OH⁸⁺ at a bond length of 0.15: bounding the mean distance from the nucleus of charge 8 from both sides by a moment bootstrap

An electron moves around two fixed nuclei on the z axis: A, of charge 8, at z = −0.075, and B, of charge 1, at z = 0.075. Its distances are a from A and b from B. E is the ground-state energy. In atomic units, without the constant Coulomb energy between A and B,
  H = −∇²/2 + V, with V = −8/a − 1/b.
Take it as known from a trial state that E ≤ −37.4986. The trial state's other means are not bounds, however. The task is to bound the mean distance from the nucleus of charge 8 in the exact state, without a basis set.

Use the prolate spheroidal coordinates λ = 20(a + b)/3 and μ = 20(a − b)/3, and let p = λ² − μ², so that λ ≥ 1, −1 ≤ μ ≤ 1 and V = 280μ/(3p) − 120λ/p. The lowest state is unique and has no nodes, so it is a function of λ and μ. With Δ = ∇²,
  |∇λ|² = 1600(λ² − 1)/(9p), |∇μ|² = 1600(1 − μ²)/(9p), ∇λ·∇μ = 0, Δλ = 3200λ/(9p), Δμ = −3200μ/(9p).
The quantity to bound is the mean of O = 3λ/40 + 3μ/40. In the trial state, which comes from a large variational calculation, this mean is about 0.179 (computed).

Let ψ be the lowest state, ⟨X⟩ the mean of X with weight |ψ|², and g = ∇ ln ψ. For any function f, ⟨f(H − E)⟩ = 0, which after integrating by parts reads
  ⟨f|g|²/2 + f(V − E) − Δf/4⟩ = 0.
For any vector field Y, integrating by parts gives
  ⟨Y·g + div Y/2⟩ = 0,
where div(h∇v) = ∇h·∇v + hΔv. Here Y and ∇f must stay bounded near the charges, have no jumps, and grow at most like a power, so that no boundary term is left. The bootstrap keeps a few of these identities, forgets that they come from a wave function, and allows any probability distribution of the configuration and of g that satisfies them. The bound is the most extreme mean of any allowed distribution. An identity that this distribution already satisfies can't improve it alone. One that it violates may not either, if other distributions tie with it. To prove a bound, add the identities with multipliers, so that f and Y become sums. Completing the square in g gives
  ⟨f(V − E) − Δf/4 + div Y/2 − |Y|²/(2f)⟩ ≤ 0, provided that f ≥ 0.
As f ≥ 0, this stays true with E raised to −37.4986. Call the function in these brackets U. Then if O + U ≥ C everywhere, ⟨O⟩ ≥ C, and if O − U ≤ C everywhere, ⟨O⟩ ≤ C. “Proved” means that this was verified rigorously for all configurations by Bernstein subdivision. Proved bounds are rounded outwards. Limits are for ε → 0⁺, and a vanishing probability can still add to a mean that is large there. The distributions are rounded, so they meet even the kept identities only to within about 3% of their terms.

Each round scans a list of 26 simple identities for single additions, taking each f with its matching Y. It also looks for groups, by adding all the identities up to some degree and, if they gain, dropping the least useful in turn. It sets aside additions that gain too little, are numerically doubtful, or would bring more than 6 new identities or 14 in all. Of the rest it keeps the one with the largest estimate of ln(old gap/new gap)/(n + 1), even if another has a better bound. Here n is the number of identities added, and the gap is to the trial state's mean of O. Any other additions shown are picked afterwards, and only if their bounds are worse and don't nearly tie. The tests on the distributions also come afterwards, and play no part in the choice.

First the lower bound. Start with (1) and (2):
  (1) f = 1: ⟨|g|²⟩/2 + 280⟨μ/p⟩/3 − 120⟨λ/p⟩ − E = 0.
  (2) Y = ∇λ: ⟨∇λ·g⟩ + 1600⟨λ/p⟩/9 = 0.
With f = 0.0001 and Y = 0.0002∇λ, ⟨O⟩ ≥ 0.021 is proved.
The allowed distribution with the smallest ⟨O⟩ is about this one (computed), which no wave function has:
  probability 1 at λ = 1.29, μ = −1 (on the axis, 0.022 from A), with g = −2∇λ

Round 1. Some of the candidate identities, tested on this distribution with E = −37.4986:
  (3) Y = λ∇μ: ⟨λ∇μ·g⟩ − 1600⟨λμ/p⟩/9 = 0.
    Here the left side is 0 + 345 ≈ 345.
  (4) Y = μ∇λ: ⟨μ∇λ·g⟩ + 1600⟨λμ/p⟩/9 = 0.
    Here the left side is 356 − 345 ≈ 11.
  (5) Y = ∇μ: ⟨∇μ·g⟩ − 1600⟨μ/p⟩/9 = 0.
    Here the left side is 0 + 268 ≈ 268.
Adding identities to those kept so far would give (computed):
  (3): ⟨O⟩ ≥ 0.108
  (4): no gain (meaning under about 1% of what is left to gain)
  (5): ⟨O⟩ ≥ 0.087
Keep (3). With f = 0.0045 and Y = 0.0036∇λ + 0.0018λ∇μ, ⟨O⟩ ≥ 0.107 is proved.
The allowed distribution with the smallest ⟨O⟩ is about this one (computed), which no wave function has:
  probability 1 at λ = 1.92, μ = −0.48 (0.11 from A), with g = −0.8∇λ − 0.768∇μ
  probability 0.13ε at λ = 1, μ = ε − 1 (at A), with g = −0.8∇λ − 0.4∇μ

Round 2. Some of the candidate identities, tested on this distribution with E = −37.4986:
  (5) as above.
    Here the left side is −30.4 + 36.2 ≈ 5.8.
  (6) f = λ: ⟨λ|g|²⟩/2 − 800⟨λ/p⟩/9 − 120⟨λ²/p⟩ + 280⟨λμ/p⟩/3 − E⟨λ⟩ = 0.
    Here the left side is 107 − 55 − 136 − 31 + 72 ≈ −43.
  (7) Y = λ∇λ: ⟨λ∇λ·g⟩ + 800⟨λ²/p⟩/3 − 800⟨1/p⟩/9 = 0.
    Here the left side is −212 + 302 − 31 ≈ 59.
Adding identities to those kept so far would give (computed):
  (5), (6) and (7): ⟨O⟩ ≥ 0.141
  (5): ⟨O⟩ ≥ 0.115
Keep (5), (6) and (7). Leaving one of them out would give, for example (computed):
  (5) and (6) alone: ⟨O⟩ ≥ 0.115
  (6) and (7) alone: ⟨O⟩ ≥ 0.125
With f = 0.00849 + 0.00071λ and Y = (0.0058 + 0.0009λ)∇λ + (0.003 + 0.0017λ)∇μ, ⟨O⟩ ≥ 0.139 is proved.
The allowed distribution with the smallest ⟨O⟩ is about this one (computed), which no wave function has:
  probability 0.868 at λ = 2.1, μ = −0.63 (0.11 from A), with g = −0.77∇λ − 0.658∇μ
  probability 0.13 at λ = 1.52, μ = 1 (on the axis, 0.039 from B), with g = −0.749∇λ − 0.584∇μ
  probability 0.002 at λ = 1, μ = −0.98 (between A and B, 0.0015 from A), with g = −0.728∇λ − 0.511∇μ
  probability 0.27ε at λ = 1/ε + 1, μ = 0 (far away, in the midplane), with g = −1.27∇λ − 2.39∇μ

Round 3. Some of the candidate identities, tested on this distribution with E = −37.4986:
  (4) as above.
    Here the left side is 46.3 − 32.9 ≈ 13.4.
  (8) Y = μ²∇μ: ⟨μ²∇μ·g⟩ + 1600⟨μ/p⟩/9 − 3200⟨μ³/p⟩/9 = 0.
    Here the left side is −6.2 − 15.4 + 0.9 ≈ −20.7.
  (9) f = λ²: ⟨λ²|g|²⟩/2 + 800⟨1/p⟩/9 − 800⟨λ²/p⟩/3 − 120⟨λ³/p⟩ + 280⟨λ²μ/p⟩/3 − E⟨λ²⟩ = 0.
    Here the left side tends to +∞.
  (10) Y = λ²∇λ: ⟨λ²∇λ·g⟩ + 3200⟨λ³/p⟩/9 − 1600⟨λ/p⟩/9 = 0.
    Here the left side tends to −∞.
Adding identities to those kept so far would give (computed):
  (4): ⟨O⟩ ≥ 0.143
  (8): ⟨O⟩ ≥ 0.145
  (9) and (10): ⟨O⟩ ≥ 0.154
Keep (9) and (10). With f = 0.01224 − 0.00174λ + 0.00007λ² and Y = (0.006786 − 0.0004λ + 0.000007λ²)∇λ + (0.005 + 0.0005λ)∇μ, ⟨O⟩ ≥ 0.153 is proved.
The allowed distribution with the smallest ⟨O⟩ is about this one (computed), which no wave function has:
  probability 0.876 at λ = 2.63, μ = −0.63 (0.15 from A), with g = −0.71∇λ − 0.775∇μ
  probability 0.083 at λ = 1.3, μ = 1 (on the axis, 0.023 from B), with g = −0.622∇λ − 0.56∇μ
  probability 0.024 at λ = 1, μ = −0.9 (between A and B, 0.0075 from A), with g = −0.605∇λ − 0.52∇μ
  probability 0.017 at λ = 7.5, μ = −1 (on the axis, 0.49 from A), with g = −1.34∇λ − 2.8∇μ

Round 4. Some of the candidate identities, tested on this distribution with E = −37.4986:
  (11) f = μ: ⟨μ|g|²⟩/2 + 800⟨μ/p⟩/9 − 120⟨λμ/p⟩ + 280⟨μ²/p⟩/3 − E⟨μ⟩ = 0.
    Here the left side is −25.5 − 7.0 + 21.9 + 25.8 − 19.0 ≈ −3.8.
  (12) Y = μ∇μ: ⟨μ∇μ·g⟩ + 800⟨1/p⟩/9 − 800⟨μ²/p⟩/3 = 0.
    Here the left side is 9.0 + 33.9 − 73.7 ≈ −30.8.
  (8) as above.
    Here the left side is −6.2 − 13.9 + 2.0 ≈ −18.1.
  (4) as above.
    Here the left side is 58.1 − 32.4 ≈ 25.7.
Adding identities to those kept so far would give (computed):
  (11) and (12): ⟨O⟩ ≥ 0.1664
  (8): ⟨O⟩ ≥ 0.1565
  (4): ⟨O⟩ ≥ 0.1628
Keep (11) and (12). Leaving one of them out would give, for example (computed):
  (11) alone: ⟨O⟩ ≥ 0.1547
  (12) alone: ⟨O⟩ ≥ 0.1604
With f = 0.02716 − 0.00288λ − 0.00085μ + 0.00008λ² and Y = (0.01562 − 0.0009λ + 0.000005λ²)∇λ + (0.0136 − 0.0006λ − 0.0009μ)∇μ, ⟨O⟩ ≥ 0.166 is proved.

Now the upper bound. Start with (1) and (2).
No bound is found with these alone, so the search first adds (6) and (12).
With f = 0.0022λ − 0.00006 and Y = 0.003∇λ − 0.0017μ∇μ, ⟨O⟩ ≤ 0.263 is proved.
The allowed distribution with the largest ⟨O⟩ is about this one (computed), which no wave function has:
  probability 0.61 at λ = 1.86, μ = −0.6 (0.095 from A), with g = −0.744∇λ − 0.253∇μ
  probability 0.39 at λ = 6, μ = 1 (on the axis, 0.38 from B), with g = −0.228∇λ + 0.129∇μ

Round 1. Some of the candidate identities, tested on this distribution with E = −37.4986:
  (3) as above.
    Here the left side is −10.5 + 27.2 ≈ 16.7.
  (7) as above.
    Here the left side is −214 + 289 − 18 ≈ 57.
  (9) as above.
    Here the left side is 150 + 18 − 289 − 441 − 0.7 + 606 ≈ 43.
  (11) as above.
    Here the left side is −12.9 − 9.5 + 18.3 + 7.7 + 0.9 ≈ 4.5.
  (4) as above.
    Here the left side is 22.6 − 27.2 ≈ −4.6.
  (5) as above.
    Here the left side is −5.7 + 19.0 ≈ 13.3.
  (10) as above.
    Here the left side is −790 + 1310 − 80 ≈ 440.
Adding identities to those kept so far would give (computed):
  (3): ⟨O⟩ ≤ 0.256
  (7): ⟨O⟩ ≤ 0.228
  (4) and (11): ⟨O⟩ ≤ 0.259
  (5): ⟨O⟩ ≤ 0.238
  (9) and (10): ⟨O⟩ ≤ 0.201
Keep (9) and (10). Leaving one of them out would give, for example (computed):
  (9) alone: ⟨O⟩ ≤ 0.261
With f = 0.00007 − 0.00009λ + 0.00077λ² and Y = (0.00035 + 0.0005λ²)∇λ − 0.0008μ∇μ, ⟨O⟩ ≤ 0.202 is proved.
The allowed distribution with the largest ⟨O⟩ is about this one (computed), which no wave function has:
  probability 0.699 at λ = 1.89, μ = 0.15 (0.13 from B), with g = −0.806∇λ + 0.045∇μ
  probability 0.22 at λ = 4.6, μ = 1 (on the axis, 0.27 from B), with g = −0.685∇λ + 0.05∇μ
  probability 0.053 at λ = 1.8, μ = −1 (on the axis, 0.060 from A), with g = −0.82∇λ − 0.333∇μ
  probability 0.028 at λ = 1, μ = −0.88 (between A and B, 0.0090 from A), with g = −1.13∇λ − 0.939∇μ

Round 2. Some of the candidate identities, tested on this distribution with E = −37.4986:
  (5) as above.
    Here the left side is −3.1 + 16.4 ≈ 13.3.
  (4) as above.
    Here the left side is −30.0 − 8.1 ≈ −38.1.
  (3) as above.
    Here the left side is −1.76 + 8.14 ≈ 6.38.
Adding identities to those kept so far would give (computed):
  (5): ⟨O⟩ ≤ 0.1945
  (4) and (5): ⟨O⟩ ≤ 0.1877
  (3): ⟨O⟩ ≤ 0.2009
  (4): ⟨O⟩ ≤ 0.1962
Keep (4) and (5). With f = 0.0077 + 0.0004λ + 0.000416λ² and Y = (0.0052 − 0.0004μ + 0.00027λ²)∇λ + (0.004 − 0.00105μ)∇μ, ⟨O⟩ ≤ 0.1881 is proved.
The allowed distribution with the largest ⟨O⟩ is about this one (computed), which no wave function has:
  probability 0.37 at λ = 3.97, μ = −1 (on the axis, 0.22 from A), with g = −0.622∇λ − 0.319∇μ
  probability 0.33 at λ = 1.33, μ = −0.48 (0.064 from A), with g = −0.655∇λ − 0.502∇μ
  probability 0.3 at λ = 2.74, μ = 1 (on the axis, 0.13 from B), with g = −0.573∇λ − 0.248∇μ
  probability 0.65ε² at λ = 1/ε + 1, μ = 0 (far away, in the midplane), with g = −0.649∇λ

Round 3. Some of the candidate identities, tested on this distribution with E = −37.4986:
  (13) Y = λ²μ∇μ: ⟨λ²μ∇μ·g⟩ + 800⟨λ²/p⟩/9 − 800⟨λ²μ²/p⟩/3 = 0.
    Here the left side is 13 + 100 − 221 ≈ −108.
  (14) Y = λ²∇μ: ⟨λ²∇μ·g⟩ − 1600⟨λ²μ/p⟩/9 = 0.
    Here the left side is −26.1 + 41.1 ≈ 15.0.
  (3) as above.
    Here the left side is −19.6 + 19.6 ≈ 0.0.
Adding identities to those kept so far would give (computed):
  (13): ⟨O⟩ ≤ 0.1839
  (14): ⟨O⟩ ≤ 0.1868
  (3): no gain
Keep (13). With f = 0.0102 + 0.00009λ + 0.000563λ² and Y = (0.00662 − 0.00026μ + 0.00036λ²)∇λ + (0.0054 − 0.00094μ − 0.00006λ²μ)∇μ, ⟨O⟩ ≤ 0.1841 is proved.
The allowed distribution with the largest ⟨O⟩ is about this one (computed), which no wave function has:
  probability 0.583 at λ = 1.93, μ = −0.3 (0.12 from A), with g = −0.645∇λ − 0.461∇μ
  probability 0.23 at λ = 5.06, μ = −0.81 (0.32 from A), with g = −0.64∇λ − 0.295∇μ
  probability 0.17 at λ = 2.16, μ = 0.9 (0.095 from B), with g = −0.619∇λ − 0.33∇μ
  probability 0.017 at λ = 1, μ = −0.88 (between A and B, 0.0090 from A), with g = −0.664∇λ − 0.579∇μ

Round 4. Some of the candidate identities, tested on this distribution with E = −37.4986:
  (15) f = μ²: ⟨μ²|g|²⟩/2 − 800⟨1/p⟩/9 + 800⟨μ²/p⟩/3 − 120⟨λμ²/p⟩ + 280⟨μ³/p⟩/3 − E⟨μ²⟩ = 0.
    Here the left side is 12.1 − 25.7 + 30.5 − 23.3 − 2.7 + 13.3 ≈ 4.2.
  (16) f = λμ: ⟨λμ|g|²⟩/2 + 280⟨λμ²/p⟩/3 − 120⟨λ²μ/p⟩ − E⟨λμ⟩ = 0.
    Here the left side is −34.5 + 18.1 + 30.2 − 36.2 ≈ −22.4.
  (17) Y = λμ∇λ: ⟨λμ∇λ·g⟩ + 800⟨λ²μ/p⟩/3 − 800⟨μ/p⟩/9 = 0.
    Here the left side is 100 − 67 + 7 ≈ 40.
  (14) as above.
    Here the left side is −52.9 + 44.7 ≈ −8.2.
  (18) Y = λμ∇μ: ⟨λμ∇μ·g⟩ + 800⟨λ/p⟩/9 − 800⟨λμ²/p⟩/3 = 0.
    Here the left side is 8.2 + 46.8 − 51.7 ≈ 3.3.
  (19) Y = μ²∇λ: ⟨μ²∇λ·g⟩ + 1600⟨λμ²/p⟩/9 = 0.
    Here the left side is −35.8 + 34.5 ≈ −1.3.
  (11) as above.
    Here the left side is −7.8 − 7.3 + 13.3 + 10.7 − 8.4 ≈ 0.5.
  (7) as above.
    Here the left side is −266 + 297 − 26 ≈ 5.
Adding identities to those kept so far would give (computed):
  (14), (15), (16), (17) and (18): ⟨O⟩ ≤ 0.1798
  (19): no gain
  (11): ⟨O⟩ ≤ 0.1834
  (7): ⟨O⟩ ≤ 0.1833
Keep (14), (15), (16), (17) and (18). Leaving one of them out would give, for example (computed):
  (14), (15), (16) and (17) alone: ⟨O⟩ ≤ 0.1826
  (15), (16), (17) and (18) alone: ⟨O⟩ ≤ 0.1820
With f = 0.0031017 + 0.000022λ + 0.0006323λ² + 0.001297λμ + 0.00019μ² and Y = (0.0019894 − 0.00015μ + 0.000408λ² + 0.00085λμ)∇λ + (0.0015 − 0.000783μ + 0.00036λ² + 0.00068λμ + 0.000026λ²μ)∇μ, ⟨O⟩ ≤ 0.17981 is proved.

Together, 0.166 ≤ ⟨O⟩ ≤ 0.17981.